Stability against breakup of d K⁺ p̄ μ⁻

Four point charges move in continuous three-dimensional space, with H = Σ pᵢ²/2mᵢ + Σᵢ<ⱼ qᵢqⱼ/rᵢⱼ and ħ = 1. Particles 1 to 4 are d, p̄, K⁺, μ⁻, with charges +1, −1, +1, −1 and masses 17.75, 8.88, 4.672, 1 in muon masses, so that energies are in muonic hartree. Only Coulomb forces act, and nothing decays. E is the bottom of the spectrum, at zero total momentum. Labels such as 12 name groups of particles. Is there a bound state, and by how much?

All bounds are rounded outwards (lower ones down, upper ones up). Percentages come from the printed numbers and, except the first trial function's, are rounded down.

By the HVZ theorem the continuum starts at the lowest breakup into two fragments. A trial energy proves binding only against lower bounds on those. A fragment with no attraction counts as 0, and a pair with attraction −g/r and ν = 1/mᵢ + 1/mⱼ has −g²/(2ν). Triples are bounded below by a verified local energy (Barta) or by their pairs. Upper bounds come from Gaussians or from their own breakups. Rounded outwards:
12 (d p̄): g = 1, ν = 1/17.75 + 1/8.88, energy [−2.959445, −2.959444]
14 (d μ⁻): g = 1, ν = 1/17.75 + 1, energy [−0.473334, −0.473333]
23 (p̄ K⁺): g = 1, ν = 1/8.88 + 1/4.672, energy [−1.530673, −1.530672]
34 (K⁺ μ⁻): g = 1, ν = 1/4.672 + 1, energy [−0.411848, −0.411847]
123 (d p̄ K⁺): [−2.964320, −2.959444], not shown to be below its pair 12
124 (d p̄ μ⁻): [−2.965240, −2.959444], not shown to be below its pair 12
134 (d K⁺ μ⁻): [−0.493070, −0.490802], at least 3.6% below its pair 14
234 (p̄ K⁺ μ⁻): [−1.533640, −1.530672], not shown to be below its pair 23

The breakups are:
fragments | their charges | energy
12 + 34 | 0, 0 | [−3.371293, −3.371291]
124 + 3 | −1, +1 | [−2.965240, −2.959444]
123 + 4 | +1, −1 | [−2.964320, −2.959444]
14 + 23 | 0, 0 | [−2.004007, −2.004005]
234 + 1 | −1, +1 | [−1.533640, −1.530672]
134 + 2 | +1, −1 | [−0.493070, −0.490802]
13 + 24 | +2, −2 | 0
The lowest is 12 + 34.

A first trial function is exp(−Σ aᵢⱼrᵢⱼ²), with a₁₂ = 9.9, a₁₄ = 0.0025, a₂₃ = 0.018, a₃₄ = 0.19 and the rest zero. Its kinetic energy is (3/2)Σaν ≈ (3/2)(9.9 × 0.1690 + 0.0025 × 1.056 + 0.018 × 0.3267 + 0.19 × 1.214) ≈ 2.87. Each ⟨1/r⟩ is √(8/(πΩ)), where Ω is the pair's resistance in a network of conductances aᵢⱼ: Ω₁₂ = 0.1010, Ω₁₃ = 48.94, Ω₁₄ = 52.87, Ω₂₃ = 48.86, Ω₂₄ = 52.79, Ω₃₄ = 5.203. The potential energy is −5.021 + 0.2281 − 0.2195 − 0.2283 + 0.2196 − 0.6996 ≈ −5.72. The total, about −2.85, is 15% short of −3.371293.

Sums of such Gaussians, with every aᵢⱼ locally optimized as a random search adds terms, under a growing cap on their widths, give in ball arithmetic the upper bounds U. Margins are relative, and rounded down.
Gaussians | U | margin below −3.371293 | seconds
1 | −2.8589 | −15.2% | 0.07
3 | −3.2890 | −2.45% | 0.2
8 | −3.3625 | −0.261% | 0.7
20 | −3.370599 | −0.0206% | 1.5
60 | −3.371148 | −0.00431% | 3.2
200 | −3.371238 | −0.00164% | 13

The best U stays 5.3×10⁻⁵ above the fragments' upper bound, with ⟨r₂₄⟩ = 69 in the last trial state. So no binding is found, though these bounds don't exclude it. A separate splitting of H into triples gives E ≥ −3.447, so the binding energy is at most 0.0758.